Density-matrix bounds for BH₃⁻ as its B–H bonds stretch, (7e, 7o)

The model geometry is C3v, with these bond lengths in Å: each B–H 1.23. Angle: H1–B–H2 119°. From there B–H1, B–H2 and B–H3 are set to r = 1, 1.23, 1.5, 1.8, 2.1, 2.5 and 3.1 Å, the pieces moving rigidly. At each point H is the Coulomb Hamiltonian of 7 electrons in the 7 natural orbitals of a ²A′ CASSCF/cc-pVDZ solution, with 1 inner orbital (1 a′) kept full. This finite model is defined by its integrals in double precision, and its lower bounds say nothing about the continuum.

Orbitals at 1.23 Å (Cs labels; main atomic weights):
1 (a′): σ(B–H); H 1s 55%, B 2s 45%
2 (a′): σ(B–H1); B 2p 46%, H1 1s 36%
3 (a″): σ(B–H2, B–H3); H2/H3 1s 54%, B 2p 46%
4 (a′): B 2p
5 (a′): σ*(B–H); B 2s 52%, H 1s 45%
6 (a′): σ*(B–H1); B 2p 49%, H1 1s 29%
7 (a″): σ*(B–H2, B–H3); B 2p 49%, H2/H3 1s 44%

E(r) is H's lowest doublet eigenvalue, in millihartree (mEh) from −26.343 hartree. The correlation energy will mean its depth below Φ, the high-spin determinant of these orbitals with most weight in that state. How do the lower bounds hold up along this path, and what do they prove about its shape?

Energy bounds are rounded outwards (lower ones down, upper ones up). The gaps and percentages that follow come from the printed numbers.

⟨H⟩ is linear in the one- and two-electron density matrices (the moments), so its minimum under conditions that every state obeys is a lower bound, here certified in interval arithmetic. The minimizing moments are called the optimum. With annihilators a, occupations n = a†a and their total N, ⟨B†B⟩ ≥ 0 for any linear combination B of monomials aa (D), a†a† (Q) or a†a (G). For aaa (T1) or a†aa (T2), the three-electron terms cancel in ⟨B†B + BB†⟩ ≥ 0. With S_z = S = 1/2, the sum rules are ⟨X(N↑ − 4)⟩ = ⟨X(N↓ − 3)⟩ = ⟨XS₊⟩ = 0 for X = 1 or a†a.

Full CI gives the trial state Ψ (²A′), which is numerically exact, so the gaps below are the lower bounds' own slack.
r | natural occupations | weight of Φ | correlation energy | E ≤
1 Å | 1.99 1.99 1.99 1.00 0.01 0.01 0.01 | 0.98 | 34.2 | 60.065
1.23 Å | 1.98 1.98 1.98 1.00 0.03 0.02 0.02 | 0.97 | 45.0 | −45.509
1.5 Å | 1.96 1.96 1.96 1.00 0.06 0.03 0.03 | 0.94 | 64.0 | −4.727
1.8 Å | 1.94 1.92 1.92 1.00 0.12 0.06 0.06 | 0.88 | 88.6 | 87.677
2.1 Å | 1.92 1.87 1.87 1.00 0.16 0.09 0.09 | 0.81 | 114 | 165.857
2.5 Å | 1.93 1.81 1.81 1.01 0.17 0.17 0.11 | 0.72 | 143 | 225.874
3.1 Å | 1.93 1.70 1.70 1.01 0.29 0.29 0.08 | 0.60 | 189 | 277.601
At 3.1 Å, Φ is a poor reference. It may lie well above the Hartree–Fock determinant, which would make the relative gaps there look smaller.

Lower bounds, with each gap as a share of the correlation energy:
r | DQ | DQG | DQG+T1 | DQG+T1+T2
1 Å | −2.9 (184%) | 52.04 (23%) | 58.747 (3.9%) | 60.012 (0.15%)
1.23 Å | −113.4 (151%) | −51.51 (13%) | −46.440 (2.1%) | −45.556 (0.10%)
1.5 Å | −91.6 (136%) | −12.81 (13%) | −6.266 (2.4%) | −4.840 (0.18%)
1.8 Å | −34.7 (138%) | 75.53 (14%) | 84.65 (3.4%) | 87.359 (0.36%)
2.1 Å | −52 (191%) | 147.80 (16%) | 160.31 (4.9%) | 165.158 (0.61%)
2.5 Å | −100 (228%) | 204.6 (15%) | 218.43 (5.2%) | 224.757 (0.78%)
3.1 Å | −159 (231%) | 254.3 (12%) | 268.31 (4.9%) | 275.939 (0.88%)
mean seconds | 0.5 | 0.8 | 1.6 | 11

Next is the DQG optimum, uncertified. An eigenvalue is the least value of a condition's mean square over B with coefficients of norm 1 (– if above −10⁻⁵). At 3.1 Å another doublet is so close that the optimum may resemble a mixture of states.
r | DQG gap | largest difference from Ψ's occupations | T1 eigenvalue | T2 eigenvalue | gap closed by T1
1 Å | 8.025 | 0.0043 | −0.0050 | −0.0060 | 84%
1.23 Å | 6.001 | 0.0036 | −0.0056 | −0.0082 | 84%
1.5 Å | 8.083 | 0.0060 | −0.0096 | −0.015 | 81%
1.8 Å | 12.147 | 0.020 | −0.017 | −0.027 | 75%
2.1 Å | 18.057 | 0.068 | −0.028 | −0.040 | 69%
2.5 Å | 21.274 | 0.097 | −0.036 | −0.057 | 65%
3.1 Å | 23.301 | 0.16 | −0.050 | −0.085 | 60%

At 1.23 Å, Ψ has the leading weights |2221000⟩ 0.968, |1121110⟩ 0.0045, |1211101⟩ 0.0045 (digits are occupations of that point's natural orbitals, in order). The DQG optimum violates T1, for example on orbitals 1 [σ(B–H)], 2 [σ(B–H1)], 5 [σ*(B–H)], 6 [σ*(B–H1)] and 7 [σ*(B–H2, B–H3)]. Take B₁ = a₇↑a₅↑a₂↓ and B₂ = a₇↑a₆↑a₁↓ (braces are anticommutators).
rounded mean of | Ψ | DQG
{B₁†, B₁} = n₂↓n₅↑n₇↑ + (1−n₂↓)(1−n₅↑)(1−n₇↑) = 1 − n₂↓ − n₅↑ − n₇↑ + n₂↓n₅↑ + n₂↓n₇↑ + n₅↑n₇↑ | 0.0056 | 0.0054
{B₂†, B₂} = n₁↓n₆↑n₇↑ + (1−n₁↓)(1−n₆↑)(1−n₇↑) | 0.0062 | 0.0007
{B₁†, B₂} = [n₇↑ + (1−n₇↑)]a†₂↓a†₅↑a₆↑a₁↓ = a†₂↓a†₅↑a₆↑a₁↓ | 0.0043 | 0.0041
In the last column the cross term's size exceeds the Cauchy–Schwarz limit √(0.0054×0.0007) = 0.0019. For B = B₁ − B₂, ⟨B†B + BB†⟩ = 0.0054 + 0.0007 − 2×0.0041 = −0.0021, against 0.0032 in Ψ. Alone, this 2×2 block gives E ≥ −51.46, closing 0.8% of the gap.

That optimum also violates T2, for example on orbitals 1 [σ(B–H)], 5 [σ*(B–H)] and 6 [σ*(B–H1)]. Take B₁ = a†₆↑a₆↓a₅↓ and B₂ = a†₁↑a₅↓a₁↓.
rounded mean of | Ψ | DQG
{B₁†, B₁} = n₅↓(1−n₆↑)n₆↓ + (1−n₅↓)n₆↑(1−n₆↓) = n₆↑ − n₅↓n₆↑ + n₅↓n₆↓ − n₆↑n₆↓ | 0.0019 | 0.0007
{B₂†, B₂} = (1−n₁↑)n₁↓n₅↓ + n₁↑(1−n₁↓)(1−n₅↓) | 0.0058 | −0.0004
{B₁†, B₂} = −[n₅↓ + (1−n₅↓)]a†₁↑a†₆↓a₆↑a₁↓ = −a†₁↑a†₆↓a₆↑a₁↓ | −0.0005 | −0.0015
The last column's −0.0004 for B₂ is already impossible, and the cross term makes it worse. For B = B₁ + B₂, ⟨B†B + BB†⟩ = 0.0007 − 0.0004 − 2×0.0015 = −0.0027, against 0.0067 in Ψ. Alone, this 2×2 block gives E ≥ −51.48, closing 0.5% of the gap.

At 3.1 Å, where the DQG gap is largest in mEh, Ψ has the leading weights |2221000⟩ 0.597, |2211010⟩ 0.079, |2121100⟩ 0.079. The DQG optimum violates T1, for example on orbitals 1 [B 2s], 5 [σ*(B–H1)] and 7 [B 2p]. For B = a₇↑a₅↑a₁↓, {B†, B} = n₁↓n₅↑n₇↑ + (1−n₁↓)(1−n₅↑)(1−n₇↑) = 1 − n₁↓ − n₅↑ − n₇↑ + n₁↓n₅↑ + n₁↓n₇↑ + n₅↑n₇↑ has the mean 0.007 in Ψ, but −0.029 in that optimum. Alone, this inequality gains next to nothing.

That optimum also violates T2, for example on orbitals 1 [B 2s] and 4 [σ*(B–H)]. For B = a†₁↑a₄↓a₁↓, {B†, B} = (1−n₁↑)n₁↓n₄↓ + n₁↑(1−n₁↓)(1−n₄↓) = n₁↑ − n₁↑n₁↓ − n₁↑n₄↓ + n₁↓n₄↓ has the mean 0.002 in Ψ, but −0.024 in that optimum. Alone, this inequality gains next to nothing.

One point's lower bound and another's upper bound enclose E(3.1 Å) − E(1.23 Å), which the trial energies put at 323.11.
conditions | at least | at most | width over that
DQG | 254.3 − (−45.509) = 299.809 | 277.601 − (−51.51) = 329.111 | 9.1%
DQG+T1 | 268.31 − (−45.509) = 313.819 | 277.601 − (−46.440) = 324.041 | 3.2%
DQG+T1+T2 | 275.939 − (−45.509) = 321.448 | 277.601 − (−45.556) = 323.157 | 0.53%
DQG proves that 1.23 Å is the lowest of these points in this orbital space, whereas DQ cannot rule out 1.5 Å, 2.1 Å, 2.5 Å or 3.1 Å.